Casimir bounds for Mn₁₁ as a ring of 11

All 11 sites are Mn³⁺ (s = 2). H = Σ J Sᵢ·Sⱼ over 11 bonds (model values, cm⁻¹):
J = 12 on 1–2, 1–11, 2–3, 3–4, 4–5, 5–6, 6–7, 7–8, 8–9, 9–10, 10–11
Bound E₀, the lowest of its 4.9×10⁷ energies, by splitting H into solvable pieces.

Bounds are rounded outwards (lower ones down, upper ones up). Gaps, the slack and its shares come from the printed numbers.

If H is a sum of pieces, E₀ is at least the sum of their lowest eigenvalues. S(A) sums the spins on the sites A, so S(A)² = Σ s(s+1) + 2Σ Sᵢ·Sⱼ. Two such spins of sizes a and b, coupled to c (written a ⊗ b → c), have S(A)·S(B) = [c(c+1) − a(a+1) − b(b+1)]/2. Images are under the 22 symmetries generated by (2 11)(3 10)(4 9)(5 8)(6 7) and (1 2 3 4 5 6 7 8 9 10 11).

Minimizing each bond, E₀ ≥ −11×12×2×(2 + 1) = −792. That would need S₁·S(2,11) = −2×6 = −12, below its minimum −10.

A star is a site with some of its neighbours. A linear program shares the couplings among stars:
  6 S₁·S(2,11) ≥ −6×2×(4 + 1) = −60 [11 images]
Pairs in several pieces get their full J: 2×6 = 12 on 1–2 (and pairs equivalent by symmetry). So E₀ ≥ −11×60 = −660.

Any state's mean energy bounds E₀ from above. A collinear state with 2, 4, 6, 8, 10 down frustrates 1–11 and gives −10×48 + 48 = −432. In a coupled state Sᵢ acts as gᵢS(A) (projection theorem), with g = 1 at first. Joining A to B adds the energy K times the product S(A)·S(B), where K = Σ J gᵢgⱼ over the bonds between them:
  Align S(3,5) to 4: g = 1/2.
  Align S(6,8) to 4: g = 1/2.
  Align S(9,11) to 4: g = 1/2.
  S(9,11) with S₁₀, 4 ⊗ 2 → 2: product (6 − 20 − 6)/2 = −10, K = 2×12×(1/2) = 12, energy −120; g scales by (20 − 10)/6 = 5/3 and −2/3.
  S₂ with S(9,10,11), 2 ⊗ 2 → 4: product (20 − 6 − 6)/2 = 4, K = 0, energy 0; g scales by 1/2 and 1/2.
  S(3,5) with S₄, 4 ⊗ 2 → 2: product (6 − 20 − 6)/2 = −10, K = 2×12×(1/2) = 12, energy −120; g scales by (20 − 10)/6 = 5/3 and −2/3.
  S₁ with S(2,9,10,11), 2 ⊗ 4 → 2: product (6 − 6 − 20)/2 = −10, K = 12×(1/2) + 12×(5/12) = 11, energy −110; g scales by (6 − 10)/6 = −2/3 and 5/3.
  S(1,2,9,10,11) with S(3,4,5), 2 ⊗ 2 → 2: product (6 − 6 − 6)/2 = −3, K = 12×(5/6)×(5/6) = 25/3, energy −25; g scales by 1/2 and 1/2.
  S(1…5,9,10,11) with S(6,8), 2 ⊗ 4 → 2: product (6 − 6 − 20)/2 = −10, K = 12×(5/12)×(1/2) + 12×(25/72)×(1/2) = 55/12, energy −275/6; g scales by (6 − 10)/6 = −2/3 and 5/3.
  S(1…6,8,9,10,11) with S₇, 2 ⊗ 2 → 0: product (0 − 6 − 6)/2 = −6, K = 2×12×(5/6) = 20, energy −120.
So E₀ ≤ −3×120 − 110 − 25 − 275/6 = −3245/6, with S = 0.

method | certified E₀ | relative gap to −618.00
11 bonds | ≥ −792.00 | 28%
+ 11 stars | ≥ −660.00 | 6.8%
+ mixtures of S(A)², S(B)², S(A)·S(B) on pairs, ≤ 6 connected sites, stars or bicliques (<0.1 s) | ≥ −660.00 | 6.8%
SDP, ⟨O†O⟩ ≥ 0 for O linear in the spins (5 moments, <0.1 s) | ≥ −759.92 | 23%
SDP, O quadratic (95 moments, 0.1 s) | ≥ −622.31 | 0.70%
collinear | ≤ −432.00 | 30%
coupled | ≤ −540.83 | 12%
matrix-product state (80 multiplets kept, S = 0, 2 s) | ≤ −618.00 | 0

Uncertified ⟨Sᵢ·Sⱼ⟩, averaged over images, in the matrix-product state (coupled state in brackets): −4.68 (−4.10) on 1–2. The last split's slack, −618 + 660 = 42, divides among its pieces by how far their means in that state (from unrounded correlations) exceed their minima:
piece | mean | minimum | share with images
6 S₁·S(2,11) | −56.18 | −60 | 100%